A Schur complement for the Bose–Hubbard model on two triangles that share a side

The bonds ⟨ij⟩ are 1–2, 1–3, 2–3, 2–4, 3–4. N bosons have H = −Σ t(bᵢ†bⱼ + bⱼ†bᵢ) + Σ U nᵢ(nᵢ − 1)/2. Enclose the lowest eigenvalue E₀ for
  (a) N = 3; t = 1; U = 12 on sites 1, 4 and 8 elsewhere
  (b) N = 3; t = 1; U = 3
  (c) N = 3; t = 2; U = 1

Bounds, including intermediate ones, are rounded outwards (lower ones down, upper ones up). Percentages come from the rounded numbers as printed.

(a) Use the symmetric wavefunction ψ of the N positions, labelled by the sites' occupations. A hop from a site with n bosons then carries a factor n. No off-diagonal element is positive, so by Perron–Frobenius some ground state is nonnegative and has every symmetry. Up to the site permutations (1 4) and (2 3), the amplitudes (with their weights) are ψ₁ on 3000 (2), ψ₂ on 2100 (12), ψ₃ on 2001 (6), ψ₄ on 1200 (12), ψ₅ on 1110 (12), ψ₆ on 1101 (12), ψ₇ on 0300 (2), ψ₈ on 0210 (6). The weight w counts the configurations that share an amplitude, times N!/Π nᵢ!. H is symmetric for the squared norm Σ wψ², and ⟨H⟩ = Σ wψ(Hψ)/Σ wψ². On the amplitudes, H acts as
  (Hψ)₁ = 36ψ₁ − 6ψ₂
  (Hψ)₂ = −ψ₁ + 11ψ₂ − ψ₃ − 2ψ₄ − 2ψ₅
  (Hψ)₃ = −2ψ₂ + 12ψ₃ − 4ψ₆
  (Hψ)₄ = −2ψ₂ + 8ψ₄ − 2ψ₅ − 2ψ₆ − ψ₇ − ψ₈
  (Hψ)₅ = −2ψ₂ − 2ψ₄ − 2ψ₆ − 2ψ₈
  (Hψ)₆ = −2ψ₃ − 2ψ₄ − 2ψ₅ − ψ₆
  (Hψ)₇ = −6ψ₄ + 24ψ₇ − 3ψ₈
  (Hψ)₈ = −2ψ₄ − 4ψ₅ − ψ₇ + 6ψ₈

Single out ψ₆, which has the lowest diagonal entry. Call its index a, and write Hₐₖ for the coefficient of ψₖ in (Hψ)ₐ. The block Q of the other amplitudes has no positive off-diagonal element. So for any positive vector u, it exceeds the diagonal matrix of the ratios dₖ = (Qu)ₖ/uₖ by a sum of squares. Eliminating those amplitudes then proves H ≥ E, if E is below every dₖ and Σₖ HₐₖHₖₐ/(dₖ − E) ≤ Hₐₐ − E. With u = (1, 3, 4, 5, 12, 2, 6) the ratios are 18, −2, 21/2, 2/5, −7/3, 0, −4, and E = −4.36 passes:
  8/(21/2 + 4.36) + 4/(2/5 + 4.36) + 4/(−7/3 + 4.36) ≤ 3.3524 ≤ −1 + 4.36 = 3.36.

For an upper bound, ψ = (1, 4, 5, 8, 19, 20, 3, 9) has Hψ = (12, −16, −28, −34, −82, −84, −3, −41) and ⟨H⟩ = (24 − 768 − 840 − 3264 − 18696 − 20160 − 18 − 2214)/(2 + 192 + 150 + 768 + 4332 + 4800 + 18 + 486) ≤ −4.2739. Second-order perturbation theory, Hₐₐ − Σₖ HₐₖHₖₐ/(Hₖₖ − Hₐₐ), gives −1 − 8/13 − 4/9 − 4 ≈ −6.060, provably too low.

Hence −4.36 ≤ E₀ ≤ −4.2739, a gap of 2.0% of the trial energy's depth below the best unsymmetrized configuration (at 0). Numerically (uncertified) E₀ ≈ −4.2780, so the lower bound has 95% of the slack.

(b) Now
  (Hψ)₁ = 9ψ₁ − 6ψ₂
  (Hψ)₂ = −ψ₁ + 2ψ₂ − ψ₃ − 2ψ₄ − 2ψ₅
  (Hψ)₃ = −2ψ₂ + 3ψ₃ − 4ψ₆
  (Hψ)₄ = −2ψ₂ + 3ψ₄ − 2ψ₅ − 2ψ₆ − ψ₇ − ψ₈
  (Hψ)₅ = −2ψ₂ − 2ψ₄ − 2ψ₆ − 2ψ₈
  (Hψ)₆ = −2ψ₃ − 2ψ₄ − 2ψ₅ − ψ₆
  (Hψ)₇ = −6ψ₄ + 9ψ₇ − 3ψ₈
  (Hψ)₈ = −2ψ₄ − 4ψ₅ − ψ₇ + ψ₈

Single out ψ₆. With u = (3, 6, 6, 8, 11, 6, 10) the ratios are −3, −35/6, 1, −13/4, −48/11, −4, −28/5, and E = −6.02 passes:
  8/(1 + 6.02) + 4/(−13/4 + 6.02) + 4/(−48/11 + 6.02) ≤ 4.9986 ≤ −1 + 6.02 = 5.02.

For an upper bound, ψ = (2, 5, 5, 7, 10, 9, 4, 8) has Hψ = (−12, −31, −31, −39, −58, −53, −30, −50) and ⟨H⟩ = (−48 − 1860 − 930 − 3276 − 6960 − 5724 − 240 − 2400)/(8 + 300 + 150 + 588 + 1200 + 972 + 32 + 384) ≤ −5.8992. Second-order perturbation theory gives −1 − 2 − 1 − 4 = −8, provably too low.

Hence −6.02 ≤ E₀ ≤ −5.8992, a gap of 2.0% of the trial energy's depth below the best unsymmetrized configuration (at 0). Numerically E₀ ≈ −5.9053, so the lower bound has 95% of the slack.

(c) Now
  (Hψ)₁ = 3ψ₁ − 12ψ₂
  (Hψ)₂ = −2ψ₁ − ψ₂ − 2ψ₃ − 4ψ₄ − 4ψ₅
  (Hψ)₃ = −4ψ₂ + ψ₃ − 8ψ₆
  (Hψ)₄ = −4ψ₂ + ψ₄ − 4ψ₅ − 4ψ₆ − 2ψ₇ − 2ψ₈
  (Hψ)₅ = −4ψ₂ − 4ψ₄ − 4ψ₆ − 4ψ₈
  (Hψ)₆ = −4ψ₃ − 4ψ₄ − 4ψ₅ − 2ψ₆
  (Hψ)₇ = −12ψ₄ + 3ψ₇ − 6ψ₈
  (Hψ)₈ = −4ψ₄ − 8ψ₅ − 2ψ₇ − 3ψ₈

Single out ψ₈. With u = (1, …, 1) the ratios are −9, −13, −11, −13, −12, −14, −9, and E = −15.92 passes:
  8/(−13 + 15.92) + 32/(−12 + 15.92) + 12/(−9 + 15.92) ≤ 12.6371 ≤ −3 + 15.92 = 12.92.

For an upper bound, ψ = (5, 7, 6, 9, 10, 8, 10, 12) has Hψ = (−69, −105, −86, −135, −144, −116, −150, −172) and ⟨H⟩ = (−690 − 8820 − 3096 − 14580 − 17280 − 11136 − 3000 − 12384)/(50 + 588 + 216 + 972 + 1200 + 768 + 200 + 864) ≤ −14.6121. Second-order perturbation theory gives −3 − 2 − 32/3 − 2 ≈ −17.667, provably too low.

Hence −15.92 ≤ E₀ ≤ −14.6121, a gap of 9.0% of the trial energy's depth below the best unsymmetrized configuration (at 0). Numerically E₀ ≈ −14.6181, so the lower bound has over 99% of the slack.